An angle-dependent inverse-square term in two dimensions

(a) In polar coordinates in two dimensions, let K = −∇² − 2/r + V(θ)/r² with V = 3 + 2 cos θ − (1/4) cos 2θ (ħ²/2m = 1). Decide whether K is bounded below, and if so enclose its lowest energy E₀.
(b) As in (a), with V = 4 + 4 cos θ − (1/4) cos 2θ.
(c) As in (a), with V = 9 + 9 cos θ − (1/4) cos 2θ.

Bounds are rounded outwards (lower ones down, upper ones up). Gaps and percentages come from the rounded numbers as printed.

(a) Let Λ be the lowest level of the angular operator H = −d²/dθ² + V. The radial problem has Λ/r², so by Hardy's inequality K is bounded below if Λ > 0, and not if Λ < 0. The ground state of H has no node, so work among states even in θ. With c = cos θ ∈ [−1, 1], V = −c²/2 + 2c + 13/4.

For real W(θ), integrating ‖ψ′ + Wψ‖² by parts gives H = A†A + U, with A = d/dθ + W and U = V + W′ − W². As A†A ≥ 0, Λ ≥ inf U, and a number lies under U if the difference can be written with no negative term. With W = (bc + a) sin θ, U = b²c⁴ + 2abc³ + (a² − b² + 2b − 1/2)c² + (−2ab + a + 2)c − a² − b + 13/4, and inf U is largest near a = −1.23 and b = −0.159. For W = (−3c/20 − 61/50) sin θ,
  W′ = −3c²/10 − 61c/50 + 3/20 and W² = −9c⁴/400 − 183c³/500 − 14659c²/10000 + 183c/500 + 3721/2500
  U = 9c⁴/400 + 183c³/500 + 6659c²/10000 + 207c/500 + 4779/2500
  U − 91/50 = (c + 1)[(c + 1/2)²(9c/400 + 321/1000) + (227/20000 − 169c/40000)] ≥ 0
so Λ ≥ 91/50 = 1.82.

Take ψ = 1 − 3c/2 + 3c²/4, so that ψ′ = (3/2 − 3c/2) sin θ. Averaging over the normalized measure, ⟨cⁿ⁺²⟩/⟨cⁿ⟩ = (n + 1)/(n + 2) and odd moments vanish, so ⟨c²⟩ = 1/2, ⟨c⁴⟩ = 3/8 and ⟨c⁶⟩ = 5/16. Then
  norm = ⟨9c⁴/16 − 9c³/4 + 15c²/4 − 3c + 1⟩ = 27/128 + 15/8 + 1 = 395/128
  kinetic = ⟨−9c⁴/4 + 9c³/2 − 9c/2 + 9/4⟩ = −27/32 + 9/4 = 45/32
  potential = ⟨−9c⁶/32 + 9c⁵/4 − 291c⁴/64 + 27c³/16 + 91c²/16 − 31c/4 + 13/4⟩ = −45/512 − 873/512 + 91/32 + 13/4 = 1101/256
and Λ ≤ (45/32 + 1101/256)/(395/128) = 1461/790 < 1.84937.

So K is bounded below. Its Friedrichs extension has E₀ = −4/(1 + 2√Λ)², which increases with Λ: E₀ ≥ −4/(1 + 2√(91/50))² = −4/(1 + √182/5)² > −0.29248 and E₀ ≤ −4/(1 + 2√(1461/790))² < −0.28907.

So −0.29248 ≤ E₀ ≤ −0.28907, a gap of 1.2% of the binding energy. Numerically (uncertified) E₀ ≈ −0.289734. On the same scale the lower bound misses it by 0.95%, and the upper by 0.23%.

(b) With c = cos θ ∈ [−1, 1], V = −c²/2 + 4c + 17/4.

With W = (bc + a) sin θ, U = b²c⁴ + 2abc³ + (a² − b² + 2b − 1/2)c² + (−2ab + a + 4)c − a² − b + 17/4, and inf U is largest near a = −1.75 and b = −0.288. For W = (−7c/24 − 7/4) sin θ,
  W′ = −7c²/12 − 7c/4 + 7/24 and W² = −49c⁴/576 − 49c³/48 − 1715c²/576 + 49c/48 + 49/16
  U = 49c⁴/576 + 49c³/48 + 1091c²/576 + 59c/48 + 71/48
  U − 29/24 = (c + 1)[(529/624)(c + 13/23)² + c²(49c/576 + 659/7488)] ≥ 0
so Λ ≥ 29/24 > 1.2083.

Take ψ = 1 − 5c/2 + 3c²/2, so that ψ′ = (5/2 − 3c) sin θ. Averaging over the normalized measure, ⟨cⁿ⁺²⟩/⟨cⁿ⟩ = (n + 1)/(n + 2) and odd moments vanish, so ⟨c²⟩ = 1/2, ⟨c⁴⟩ = 3/8 and ⟨c⁶⟩ = 5/16. Then
  norm = ⟨9c⁴/4 − 15c³/2 + 37c²/4 − 5c + 1⟩ = 27/32 + 37/8 + 1 = 207/32
  kinetic = ⟨−9c⁴ + 15c³ + 11c²/4 − 15c + 25/4⟩ = −27/8 + 11/8 + 25/4 = 17/4
  potential = ⟨−9c⁶/8 + 51c⁵/4 − 401c⁴/16 + 61c³/8 + 301c²/16 − 69c/4 + 17/4⟩ = −45/128 − 1203/128 + 301/32 + 17/4 = 125/32
and Λ ≤ (17/4 + 125/32)/(207/32) = 29/23 < 1.2609.

So K is bounded below. Its Friedrichs extension has E₀ = −4/(1 + 2√Λ)², which increases with Λ: E₀ ≥ −4/(1 + 2√(29/24))² = −4/(1 + √174/6)² > −0.3910 and E₀ ≤ −4/(1 + 2√(29/23))² < −0.3796.

So −0.3910 ≤ E₀ ≤ −0.3796, a gap of 3.0% of the binding energy. Numerically (uncertified) E₀ ≈ −0.38638. On the same scale the lower bound misses it by 1.2%, and the upper by 1.8%.

(c) With c = cos θ ∈ [−1, 1], V = −c²/2 + 9c + 37/4.

With W = (bc + a) sin θ, U = b²c⁴ + 2abc³ + (a² − b² + 2b − 1/2)c² + (−2ab + a + 9)c − a² − b + 37/4, and inf U is largest near a = −2.63 and b = −0.486. For W = (−c/2 − 66/25) sin θ,
  W′ = −c² − 66c/25 + 1/2 and W² = −c⁴/4 − 66c³/25 − 16799c²/2500 + 66c/25 + 4356/625
  U = c⁴/4 + 66c³/25 + 13049c²/2500 + 93c/25 + 6951/2500
  U − 1887/1000 = (c + 13/20)²[(c + 1)(c/4 + 413/200) + 119/14400] + (2809/90000)(c + 317/424)² ≥ 0
so Λ ≥ 1887/1000 = 1.887.

Take ψ = 1 − 4c + 3c², so that ψ′ = (4 − 6c) sin θ. Averaging over the normalized measure, ⟨cⁿ⁺²⟩/⟨cⁿ⟩ = (n + 1)/(n + 2) and odd moments vanish, so ⟨c²⟩ = 1/2, ⟨c⁴⟩ = 3/8 and ⟨c⁶⟩ = 5/16. Then
  norm = ⟨9c⁴ − 24c³ + 22c² − 8c + 1⟩ = 27/8 + 11 + 1 = 123/8
  kinetic = ⟨−36c⁴ + 48c³ + 20c² − 48c + 16⟩ = −27/2 + 10 + 16 = 25/2
  potential = ⟨−9c⁶/2 + 93c⁵ − 575c⁴/4 − 20c³ + 131c² − 65c + 37/4⟩ = −45/32 − 1725/32 + 131/2 + 37/4 = 311/16
and Λ ≤ (25/2 + 311/16)/(123/8) = 511/246 < 2.0773.

So K is bounded below. Its Friedrichs extension has E₀ = −4/(1 + 2√Λ)², which increases with Λ: E₀ ≥ −4/(1 + 2√(1887/1000))² > −0.2849 and E₀ ≤ −4/(1 + 2√(511/246))² < −0.2653.

So −0.2849 ≤ E₀ ≤ −0.2653, a gap of 6.9% of the binding energy. Numerically (uncertified) E₀ ≈ −0.28302. On the same scale the lower bound misses it by 0.66%, and the upper by 6.3%.